Gap of a frustration-free condensate with 3 modes

N bosons with annihilators a, b, c have the Hamiltonian H/N, where H = B₁†B₁ + B₂†B₂ + B₃†B₃ and
B₁ = a² − b²
B₂ = 2a² − bc
B₃ = 2bc − c²
Bound the least nonzero level Δ as N → ∞.

All bounds are rounded outwards (lower ones down, upper ones up). The percentage width comes from the printed bounds.

H is a sum of positive terms hᵢⱼ, one for each pair of particles. On monomials in the creation operators it acts by differentiation, and is an integer matrix. Two particles: H = [[10,−2,−2,0], [−2,2,0,0], [−4,0,5,−4], [0,0,−2,2]] on a²,b²,bc,c²; and H = 0 on any other pair. So a pair term has norm at most 11.758.

Upper bounds. A condensate φ on which every B vanishes has zero energy. Move one boson to an eigenvector of the weighted sum of ∇B∇Bᵀ/|φ|². That state is an eigenstate of H/N up to an error of order 1/√N, so each nonzero eigenvalue x is at least Δ. For example, by amplitudes a:b:c,
1:1:2 has [[20,−12,−4], [−12,24,−6], [−4,−6,5]]/6, x(6x² − 49x + 84) = 0, so Δ ≤ (49 − √385)/12 ≤ 2.4483.

Lower bounds. H² sums products of pair terms that coincide (≥ 0), share one particle (T) or are disjoint (R ≥ 0). If T + tR ≥ κH for n particles and some fixed t, averaging over the n-subsets of N particles gives T + tR(n − 3)/(N − 3) ≥ κH(N − 2)/(n − 2). For large N the left side is at most H², so Δ ≥ κ/(n − 2). For n = 3, κ is the least generalized eigenvalue away from the zero mode. On the classes of connected states on which H acts:
a³,ab²,abc,ac²: H = [[30,−2,−2,0], [−6,2,0,0], [−12,0,5,−4], [0,0,−2,2]], T = [[600,−40,−40,0], [−120,8,8,0], [−240,16,16,0], [0,0,0,0]], κ²(κ − 20) = 0, κ = 0
a²b,a²c,b³,b²c,bc²,c³: H = [[10,0,−6,−4,0,0], [0,10,0,−2,−4,0], [−2,0,6,0,0,0], [−4,−2,0,12,−4,0], [0,−4,0,−4,12,−12], [0,0,0,0,−4,6]], T = [[16,8,−24,−28,8,0], [8,8,0,−4,−20,24], [−8,0,24,0,0,0], [−28,−4,0,90,−68,48], [8,−20,0,−68,130,−132], [0,8,0,16,−44,48]], (κ − 4)(6κ⁴ − 99κ³ + 325κ² + 80κ − 80) = 0, κ = −0.5726
That proves nothing.
For n = 4, t = 1, κ is the least generalized eigenvalue away from the zero mode. On the classes of connected states on which H acts:
the 9 states connected to a⁴: κ = 1.181
a³b,a³c,ab³,ab²c,abc²,ac³: H = [[30,0,−6,−4,0,0], [0,30,0,−2,−4,0], [−6,0,6,0,0,0], [−12,−6,0,12,−4,0], [0,−12,0,−4,12,−12], [0,0,0,0,−4,6]], T + R = [[648,24,−144,−108,8,0], [24,624,0,−44,−100,24], [−144,0,48,16,0,0], [−324,−132,48,130,−52,48], [24,−300,0,−52,162,−132], [0,24,0,16,−44,48]], 6κ⁵ − 363κ⁴ + 7753κ³ − 69340κ² + 244832κ − 276992 = 0, κ = 2.190
So Δ ≥ 0.590.

Lower bounds on Δ as n grows. Knabe's version uses only the n-particle gap ε and the pair term's norm, and the other columns are κ/(n − 2):
n | largest matrix | gap ε of H ≥ | Knabe (ε − 11.758)/(n − 2) | t = 0 | t = 1 | t = 100 | seconds
3 | 6 | 1.598 | none | fails (≈ −0.57) | fails (≈ −0.57) | fails (≈ −0.57) | 0.01
4 | 9 | 4.211 | none | fails (≈ −0.14) | 0.590 | 1.09 | 0.02
5 | 12 | 7.487 | none | 0.324 | 0.762 | 1.59 | 0.03
7 | 20 | 12.25 | 0.0984 | 0.582 | 1.04 | 2.09 | 0.02
10 | 36 | 18.58 | 0.852 | 0.616 | 1.41 | 2.34 | 0.03
15 | 72 | 31.16 | 1.49 | 0.636 | 1.87 | 2.430 | 0.06
25 | 182 | 57.05 | 1.96 | 0.651 | 2.22 | 2.4446 | 0.3

So 2.4446 ≤ Δ ≤ 2.4483, a width of 0.15% of the upper bound. A worst state (uncertified) at n = 25, t = 100 has mean composition 18:17:65%, against 17:17:67% (100% in all before rounding) for the best condensate above.